A lower bound from overlapping impurity models for dibenz[a,h]anthracene in the Hubbard model

The molecule is C₂₂H₁₄, with the SMILES c1ccc2c(c1)ccc1cc3c(ccc4ccccc43)cc12. Its 22 carbons, numbered in that order, have one π orbital each, and the 26 bonds are 1–2–3–4–5–6, 7–8–…–20, 21–22, 1–6, 4–22, 5–7, 9–22, 11–20, 12–21 and 15–20. The Hamiltonian is H = −t Σ hᵢⱼ + U Σ nᵢ↑nᵢ↓, where hᵢⱼ = Σσ (c†ᵢσ cⱼσ + h.c.) hops along a bond. Here t = 1 and U = 1, so energies are in units of t.

We bound E₀, the lowest energy of this finite lattice model with 22 π electrons, by writing H as small impurity models plus free electrons.

Bounds are rounded outwards (lower ones down, upper ones up). Gaps and their percentages come from the printed numbers.

The Hückel levels are ±2.521, ±2.306, ±1.929, ±1.659, ±1.414 (twice), ±1.183, ±1.070, ±0.787, ±0.684 and ±0.473, so 22 free electrons close a shell below a gap of 0.946. The best determinant found gives −25.380 and a matrix-product state of bond dimension 320 gives E₀ ≤ −25.728. The difference, 0.348, serves as the correlation energy.

Let P be the spin-summed density matrix of free electrons at a temperature τ. For τ = 0.3, the best of seven tried for single atoms, the chemical potential is 0.00 and the occupations, each rounded from its full value, are over 1.99 (×3), 1.99, 1.98 (×2), 1.96, 1.94, 1.86, 1.81, 1.66, 0.34, 0.19, 0.14, 0.06, 0.04, 0.02 (×2), 0.01 and under 0.01 (×3). In P, atom i is tied to just one other orbital, its bath fᵢ ∝ Σ Pᵢⱼcⱼ over j ≠ i. Since n↑n↓ = 0.5(n − 1)² + 0.5(n − 1), we take from H, for each atom, the two-orbital piece 0.5(nᵢ − 1)² − vΣσ(c†ᵢσfᵢσ + h.c.), with fᵢ normalized. What remains has no interaction, and the lowest energies of all the parts add up to a lower bound, although the fᵢ overlap. A piece's lowest energy is 0.25 − √(0.0625 + 4v²). Below, fᵢ is row i of 100P, rounded and without its smallest entries, for the first of the equivalent atoms; v is tuned; and the slack is the piece's mean in the symmetry-averaged trial state less its bound.

atoms | fᵢ ∝ | v | energy ≥ | slack
1, 17 | 66c₆ + 62c₂ − 23c₄ − 10c₇ + 7c₉ + 7c₂₁ − 4c₁₁ | 0.43 | −0.6457 | 0.016
2, 18 | 66c₃ + 62c₁ − 22c₅ + 10c₈ − 9c₂₂ + 3c₁₂ | 0.36 | −0.5122 | 0.023
3, 19 | 66c₂ + 57c₄ − 27c₆ − 13c₂₁ − 7c₉ + 5c₁₁ + 3c₁₃ | 0.4 | −0.5882 | 0.018
4, 20 | 57c₃ + 51c₅ + 46c₂₂ − 23c₁ − 19c₈ − 8c₁₂ | 0.41 | −0.6073 | 0.023
5, 15 | 55c₆ + 52c₇ + 51c₄ − 22c₂ − 16c₉ − 8c₂₁ + 6c₁₁ | 0.48 | −0.7421 | 0.020
6, 16 | 66c₁ + 55c₅ − 27c₃ − 14c₈ + 5c₁₀ | 0.34 | −0.4745 | 0.024
7, 14 | 69c₈ + 52c₅ − 19c₂₂ − 14c₁₀ − 10c₁ + 8c₁₂ − 4c₁₄ | 0.28 | −0.3633 | 0.031
8, 13 | 69c₇ + 52c₉ − 19c₄ − 14c₆ + 10c₂ − 9c₁₁ + 3c₁₃ + 3c₁₉ − 3c₂₁ | 0.35 | −0.4934 | 0.024
9, 12 | 57c₁₀ + 52c₈ + 49c₂₂ − 17c₁₂ − 16c₅ + 8c₁₄ − 8c₂₀ + 7c₁ − 7c₃ + 3c₁₈ | 0.43 | −0.6457 | 0.023
10, 21 | 59c₁₁ + 57c₉ − 24c₂₁ − 14c₇ − 13c₁₉ − 8c₁₅ + 7c₁₇ + 5c₆ − 3c₁₃ | 0.28 | −0.3633 | 0.034
11, 22 | 59c₁₀ + 49c₁₂ + 46c₂₀ − 19c₁₄ − 18c₂₂ − 9c₈ − 9c₁₈ + 6c₅ + 5c₃ − 4c₁ | 0.45 | −0.6841 | 0.020

The 22 pieces add up to at least −12.2396. H's one-body matrix less theirs has eigenvalues e = ±1.6755, ±1.4499, ±1.0952, ±0.8685, ±0.6579, ±0.5959, ±0.3800, ±0.2479, ±0.1018, ±0.0038 and ±0.0021, and the remainder is Σ e(n − 1) over those orbitals. With 22 electrons Σ e(n − 1) is at least −14.157, so E₀ ≥ −14.157 − 12.2396 = −26.3966. The 22 pieces' slacks add up to 0.512, which is 77% of the 0.6686 between this and the upper bound. The pieces take so much hopping that the gap at the Fermi level shrinks from 0.946 to almost nothing in the remainder.

With P unrounded, τ sets how far the baths reach. A piece can also be a bond with its baths (orthogonalized to it and each other), any one-body terms and tuned shares of U. Each bound is found and verified in about 0.2 s for atoms and 1.2 s for bonds, and gaps are shares of the correlation energy.

τ | neighbours' share of Σ Pᵢⱼ², i ≠ j | E₀ ≥ from 22 atoms | gap | E₀ ≥ from 26 bonds | gap
0.1 | 85% | −26.535 | 232% | −26.005 | 80%
0.2 | 87% | −26.442 | 205% | −25.981 | 73%
0.3 | 90% | −26.381 | 188% | −25.990 | 75%
0.5 | 95% | −26.513 | 226% | −26.043 | 91%
0.7 | 97% | −26.802 | 309% | −26.118 | 112%
1 | 99% | −27.093 | 392% | −26.210 | 139%
2 | 99.9% | −27.417 | 485% | −26.315 | 169%

Without baths, the bounds and gaps are −30.881 (1481%) for atoms, −29.504 (1085%) for bonds, −27.917 (629%) for triples and −26.759 (296%) for connected sets of four. At best, −25.981 ≤ E₀ ≤ −25.728. At other U, the best of those temperatures give:

U | best determinant | E₀ ≤ | τ | E₀ ≥ from atoms | gap | τ | E₀ ≥ from bonds | gap
0.5 | −28.130 | −28.217 | 0.2 | −28.416 | 229% | 0.1 | −28.285 | 78%
2 | −19.880 | −21.283 | 0.5 | −23.049 | 126% | 0.7 | −21.965 | 49%
4 | −11.972 | −14.597 | 1 | −18.011 | 130% | 1 | −15.830 | 47%
8 | −6.357 | −8.185 | 2 | −11.714 | 193% | 2 | −9.344 | 63%